A lower bound worked in full for singlet bromocarbene (HCBr), (4e, 3o)

The model geometry, chosen for the singlet, is Cs, with these bond lengths in Å: C–Br 1.85; C–H 1.12. Angle: H–C–Br 101°. H is the Coulomb Hamiltonian of 4 electrons in the 3 natural orbitals of a ¹A′ CASSCF/cc-pVDZ solution, with 19 inner orbitals (15 a′, 4 a″) kept full.

Orbitals (Cs labels; main atomic weights):
1 (a″): Br 4pπ
2 (a′): on C; C 2s 56%, C 2p 42%
3 (a″): C 2pπ

With E_pq = Σ_σ a†_pσ a_qσ, and leaving out the constant energy of the nuclei and inner orbitals, H = Σ h_pq E_pq + ½ Σ (pq|rs)(E_pq E_rs − δ_qr E_ps). The integrals below, rounded to whole millihartrees (mEh), define this finite model, whose lower bounds say nothing about the continuum. Those not related to them by permutation symmetry are zero.
h₁₁ = −1406, h₂₂ = −1654, h₃₃ = −1392, h₁₃ = −97
(11|11) = 434, (22|22) = 640, (33|33) = 597, (11|22) = 259, (11|33) = 289, (22|33) = 569
(12|12) = 6, (13|13) = 38, (23|23) = 106
(11|13) = −42, (12|23) = 21, (13|22) = 80, (13|33) = 84

Enclose its lowest singlet energy E by a trial state and a certificate short enough to check.

Energy bounds are rounded outwards (lower ones down, upper ones up), and floors on eigenvalues are rounded down. Gaps come from the printed energies.

The determinant Φ with occupations |220⟩ has E₀ = 2h₁₁ + 2h₂₂ + (11|11) + (22|22) + 4(11|22) − 2(12|12) = −4022. These orthogonal functions have its spin:
E₃₂²Φ/2, with coupling to Φ (23|23) = 106, lies −2h₂₂ + 2h₃₃ − (22|22) + (33|33) − 4(11|22) + 4(11|33) + 2(12|12) − 2(13|13) = 537 above it
E₃₁²Φ/2, with coupling to Φ (13|13) = 38, lies −2h₁₁ + 2h₃₃ − (11|11) + (33|33) − 4(11|22) + 4(22|33) + 2(12|12) − 2(23|23) = 1231 above it
On Φ and these, H − E₀ has the lower triangle [0; 106, 537; 38, 6, 1231]. The coefficients 1, −0.19, −0.03 give E ≤ −4022 − 21.998/1.037 ≤ −4043.21. Full CI, which is numerically exact, gives E ≤ −4043.213, so the correlation energy E₀ − E is 21.213 mEh.

On 4 electrons, H is a sum over pairs of K = (h + h′)/3 + v, where h and h′ act on the pair's two electrons and v is their repulsion. A singlet has on average 3 singlet and 3 triplet pairs. Each costs at least K's lowest eigenvalue for its spin (the D condition). The normalized pair 11 has 2×(−1406)/3 + 434 = −503.3, and 12 has (−1406 − 1654)/3 + 259 ± 6. Here are K's blocks, as rounded lower triangles, each with a floor on its eigenvalues that was proved by exact elimination.
Singlet 11, 13, 22, 33: [−503.3; −105.1, −605.7; 6.0, 29.7, −462.7; 38.0, 73.1, 106.0, −331.0] ≥ −690.3
Singlet 12, 23: [−755.0; 68.7, −340.3] ≥ −766.1
Triplet 12, 23: [−767.0; −26.7, −552.3] ≥ −770.3
Triplet 13: at least −681.7
So E ≥ −3×766.1 − 3×770.3 = −4609.2, a gap of 2668% of the correlation energy.

Holes give the Q condition. The full shell has the Fock elements F₁₁ = −1406 + 434 + 2×259 − 6 + 2×289 − 38 = 80, F₂₂ = −1654 + 640 + 2×259 − 6 + 2×569 − 106 = 530, F₃₃ = −1392 + 597 + 2×289 − 38 + 2×569 − 106 = 777 and F₁₃ = 84, and the energy tr(h + F) = −3065. Its 2 holes have −F for h and the same repulsion, and form one singlet pair.
Singlet 11, 13, 22, 33: [274.00; −178.19, −530.00; 6.00, 29.70, −420.00; 38.00, 0, 106.00, −957.00] ≥ −978.22
Singlet 12, 23: [−345.00; 17.00, −632.00] ≥ −633.01
So E ≥ −3065 − 978.22 = −4043.22, which is exact but for rounding, since any state of one pair is allowed.